Shooting with a truncated series for a quartic-plus-sextic potential in three dimensions

(a) A particle in three dimensions has H = −∇² + V with V = r⁶/20 + 2r⁴ (ħ²/2m = 1). E₀ is its lowest energy with angular momentum ℓ = 1. Enclose E₀ with a few terms of a Taylor series.
(b) As in (a), with V = r⁶/5 + 2r⁴.
(c) As in (a), with V = r⁶ + 2r⁴.

(a) Writing ψ = rYf(r), with Y a spherical harmonic, makes f a radial function in 5 dimensions, with ∇²f = f″ + 4f′/r and weight r⁴.

Solve (H − E)Pφ = 0 by a series P = Σcₙrⁿ with c₀ = 1, and cut it off, leaving (H − E)Pφ = Rφ. If P > 0 and R ≥ 0, Barta's inequality gives E₀ ≥ E. If R ≤ 0 up to a first zero of P, then Pφ cut off there is a trial state, and E₀ ≤ E.

With E = 8 and φ = e^(−3r²/2), n(n + 3)cₙ = (6n − 5)cₙ₋₂ − 9cₙ₋₄ + 2cₙ₋₆ + (1/20)cₙ₋₈. So c₂ = 7/10 and c₄ = (133/10 − 9)/28 = 43/280. Stopping there,
  P = 43r⁴/280 + 7r²/10 + 1 > 0
  R = 43r¹⁰/5600 + 479r⁸/1400 + 19r⁶/280 + 129r⁴/280 ≥ 0
so E₀ ≥ 8.

With E = 19/2 and φ = e^(−3r²/2), n(n + 3)cₙ = (6n − 13/2)cₙ₋₂ − 9cₙ₋₄ + 2cₙ₋₆ + (1/20)cₙ₋₈. So c₂ = (11/2)/10 = 11/20, c₄ = (77/8 − 9)/28 = 5/224 and c₆ = (295/448 − 99/20 + 2)/54 = −1711/40320. Stopping there,
  P(3) = 1 + 99/20 + 405/224 − 138591/4480 < 0
  −R = 1711r¹²/806400 + 3377r¹⁰/40320 − 1453r⁸/3200 + 65477r⁶/80640 = (1711/806400)r⁸(r² − 2)² + (4649/50400)r⁶(r² − 5/2)² + r⁶(6329/26880 − 3r²/2240) ≥ 0 up to r = 3
so E₀ ≤ 19/2 = 9.5.

So 8.00 ≤ E₀ ≤ 9.50, a gap of 17% of the height above the bottom of the well. Numerically (uncertified) E₀ ≈ 9.082. On the same scale the lower bound misses it by 12%, and the upper by 4.6%.

(b) With E = 8 and φ = e^(−3r²/2), n(n + 3)cₙ = (6n − 5)cₙ₋₂ − 9cₙ₋₄ + 2cₙ₋₆ + (1/5)cₙ₋₈. So c₂ = 7/10 and c₄ = (133/10 − 9)/28 = 43/280. Stopping there,
  P = 43r⁴/280 + 7r²/10 + 1 > 0
  R = 43r¹⁰/1400 + 313r⁸/700 + 61r⁶/280 + 129r⁴/280 ≥ 0
so E₀ ≥ 8.

With E = 10 and φ = e^(−3r²/2), n(n + 3)cₙ = (6n − 7)cₙ₋₂ − 9cₙ₋₄ + 2cₙ₋₆ + (1/5)cₙ₋₈. So c₂ = 5/10 = 1/2, c₄ = (17/2 − 9)/28 = −1/56 and c₆ = (−29/56 − 9/2 + 2)/54 = −169/3024. Stopping there,
  P(2) = 1 + 2 − 2/7 − 676/189 < 0
  −R = 169r¹²/15120 + 109r¹⁰/945 − 953r⁸/1680 + 14071r⁶/15120 = r⁶(r² − 2)²(169r²/15120 + 121/756) + 61r⁸/2160 + 4391r⁶/15120 ≥ 0 up to r = 2
so E₀ ≤ 10.

So 8.00 ≤ E₀ ≤ 10.00, a gap of 21% of the height above the bottom of the well. Numerically (uncertified) E₀ ≈ 9.418. On the same scale the lower bound misses it by 15%, and the upper by 6.2%.

(c) With E = 9 and φ = e^(−7r²/4), n(n + 3)cₙ = (7n − 11/2)cₙ₋₂ − (49/4)cₙ₋₄ + 2cₙ₋₆ + cₙ₋₈. So c₂ = (17/2)/10 = 17/20 and c₄ = (153/8 − 49/4)/28 = 55/224. Stopping there,
  P = 55r⁴/224 + 17r²/20 + 1 > 0
  R = 55r¹⁰/224 + 751r⁸/560 − 197r⁶/640 + 1231r⁴/2240 = r⁴(r² − 1/2)²(55r²/224 + 1777/1120) + 2727r⁶/2240 + 137r⁴/896 ≥ 0
so E₀ ≥ 9.

With E = 10 and φ = e^(−r²), n(n + 3)cₙ = (4n − 8)cₙ₋₂ − 4cₙ₋₄ + 2cₙ₋₆ + cₙ₋₈. So c₂ = 0/10 = 0, c₄ = (−4)/28 = −1/7, c₆ = (−16/7 + 2)/54 = −1/189 and c₈ = (−8/63 + 4/7 + 1)/88 = 13/792. Stopping there,
  P = 13r⁸/792 − r⁶/189 − r⁴/7 + 1 = (r² − 3)²(13r⁴/792 + 2r²/27 + 1/9) + 53r⁶/2772 + 79r⁴/1848 > 0
  R = 13r¹⁴/792 + 229r¹²/8316 − 911r¹⁰/4158 + 542r⁸/2079 = (13/792)r¹⁰(r² − 2)² + (775/8316)r⁸(r² − 1184/775)² + 6326r⁸/146475 ≥ 0
so E₀ ≥ 10.

With E = 23/2 and φ = e^(−5r²/4), n(n + 3)cₙ = (5n − 9)cₙ₋₂ − (25/4)cₙ₋₄ + 2cₙ₋₆ + cₙ₋₈. So c₂ = 1/10 and c₄ = (11/10 − 25/4)/28 = −103/560. Stopping there,
  P(2) = 1 + 2/5 − 103/35 < 0
  −R = 103r¹⁰/560 + 15r⁸/56 − 5263r⁶/2240 + 199r⁴/80 = (103/560)r⁶(r² − 3/2)² + (459/560)r⁴(r² − 5/3)² + r⁴(59/280 − r²/32) ≥ 0 up to r = 2
so E₀ ≤ 23/2 = 11.5.

So 10.00 ≤ E₀ ≤ 11.50, a gap of 14% of the height above the bottom of the well. Numerically (uncertified) E₀ ≈ 10.686. On the same scale the lower bounds 9.00 and 10.00 miss it by 16% and 6.4%, and the upper by 7.6%.